A particle in a floor plan of 13 rectangles

A · · · ·
B C D · ·
E F G H I
J K L M ·

The columns are 2, 3, 3, 2 and 1 wide, and the rows, from the top, 4, 3, 3 and 2 high. Bound the lowest eigenvalue λ of the continuum −∇² in the lettered region, with ψ = 0 on its walls. Is the five-point finite-difference eigenvalue a bound here?

Bounds are rounded outwards (lower ones down, upper ones up). Gaps and percentages come from the printed bounds.

Enlarging the region lowers λ, so the enclosing 11×12 box gives λ ≥ π²(1/121 + 1/144) ≥ 0.1501. Rounding it into a disc of the same area 85 also lowers it (Faber–Krahn), so λ ≥ 2.4048²π/85 ≥ 0.2137. Along a wall-to-wall chord of length ℓ, the kinetic energy is at least π²/ℓ² per unit probability. Summed over the axis-parallel chords through a point, 1/ℓ² is 1/144 + 1/121 = 265/17424 in E; 1/144 + 1/100 = 61/3600 in J; 1/144 + 1/64 = 13/576 in B; 1/121 + 1/64 = 185/7744 in F and G; 1/100 + 1/64 = 41/1600 in K and L; 1/64 + 1/64 = 1/32 in C and D; and no less in A, H, I and M. So λ ≥ 265π²/17424 ≥ 0.1501.

The inscribed 8×8 rectangle BCDEFGJKL gives λ ≤ π²/32 ≤ 0.3085. A better trial state mixes the normalized ground states of two rectangles, each extended by zero: u₁ on BCDEFGJKL (8×8, level 0.3085) and u₂ on EFGHJKLM (10×5, level 0.4935). Where they overlap, (∫uᵢuⱼ, ∫∇uᵢ·∇uⱼ) is (0.709, 0.180) for u₁u₂. These are rounded to the safe side, and ψ = 5u₁ + u₂ has ∫ψ² ≥ 33.09 and ∫|∇ψ|² ≤ 10.006, so λ ≤ 0.3024.

Hersch's method gives each shared edge its own number p, and adds p∫ψ² over that edge to the energy on one side and −p∫ψ² on the other, which changes nothing in total. Each rectangle then separates into intervals with these Robin coefficients at their ends (∞ at walls), and λ is at least the lowest rectangle's level. The table gives each interval's two coefficients and its ground state, with rounded constants and coordinates measured within the rectangle, and adds up the exact levels, each rounded down.

rectangle | x ends: ground state | y ends: ground state | level ≥
A | (∞, ∞): sin(πx/2) | (−1.48, ∞): sinh(1.48(4−y)) | 2.4674 − 2.1904 = 0.2770
B | (∞, −0.36): sin(0.446x) | (−0.17, 1.48): sin(0.279(3−y) + 0.19) | 0.1986 + 0.0779 = 0.2765
C | (0.36, 0.07): cos(0.339x − 0.81) | (−0.16, ∞): sin(0.395(3−y)) | 0.1151 + 0.1563 = 0.2714
D | (−0.07, ∞): sin(0.475(3−x)) | (−0.28, ∞): sin(0.227(3−y)) | 0.2254 + 0.0516 = 0.2770
E | (∞, −0.42): sin(0.341x) | (0.39, 0.17): cos(0.395y − 0.78) | 0.1162 + 0.1560 = 0.2722
F | (0.42, 0.05): cos(0.343x − 0.89) | (0.39, 0.16): cos(0.391y − 0.78) | 0.1178 + 0.1528 = 0.2706
G | (−0.05, 0.55): sin(0.302(3−x) + 0.50) | (0.35, 0.28): cos(0.424y − 0.69) | 0.0909 + 0.1800 = 0.2709
H | (−0.55, 1.26): sinh(0.483(2−x) + 0.40) | (0.47, ∞): sin(0.717(3−y)) | −0.2338 + 0.5141 = 0.2803
I | (−1.26, ∞): sinh(0.907(1−x)) | (∞, ∞): sin(πy/3) | −0.8218 + 1.0966 = 0.2748
J | (∞, −0.42): sin(0.341x) | (∞, −0.39): sin(0.397y) | 0.1162 + 0.1579 = 0.2741
K | (0.42, 0.04): cos(0.337x − 0.89) | (∞, −0.39): sin(0.397y) | 0.1138 + 0.1579 = 0.2717
L | (−0.04, 0.33): cos(0.253x + 0.16) | (∞, −0.35): sin(0.460y) | 0.0641 + 0.2119 = 0.2760
M | (−0.33, ∞): sin(0.488(2−x)) | (∞, −0.47): sin(0.211y) | 0.2383 + 0.0444 = 0.2827

Hence λ ≥ 0.2706, set by F. Subdividing tightens this. Each row below uses the optimal p on its grid for the lower bound, and Rayleigh–Ritz with piecewise biquadratic functions for the upper one. Graded parts grow as 1:3:5:… from both ends.

parts per side | numbers p | functions | lower | upper | gap/upper | time
1 | 17 | 35 | 0.2721 | 0.2819 | 3.5% | 7 ms
2 equal | 86 | 173 | 0.2755 | 0.2806 | 1.8% | 20 ms
4 equal | 380 | 761 | 0.2777 | 0.2802 | 0.89% | 40 ms
8 equal | 1592 | 3185 | 0.2789 | 0.2800 | 0.39% | 0.1 s
8 graded | 1592 | 3185 | 0.27934 | 0.27988 | 0.19% | 0.1 s
16 graded | 6512 | 13025 | 0.27970 | 0.27986 | 0.057% | 0.7 s

The certificate's 0.2706 closes 86% of the gap between Faber–Krahn's 0.2137 and the upper bound 0.27986.

On a box, the five-point Laplacian always underestimates λ. On this region it gives, in floating point:

spacing | inner points | eigenvalue | verdict
1/2 | 295 | 0.28078 | too high
1/3 | 697 | 0.28052 | too high
1/4 | 1269 | 0.28036 | too high
1/6 | 2923 | 0.28018 | too high
1/8 | 5257 | 0.28009 | too high
1/12 | 11965 | 0.28000 | too high

So it is not a lower bound here.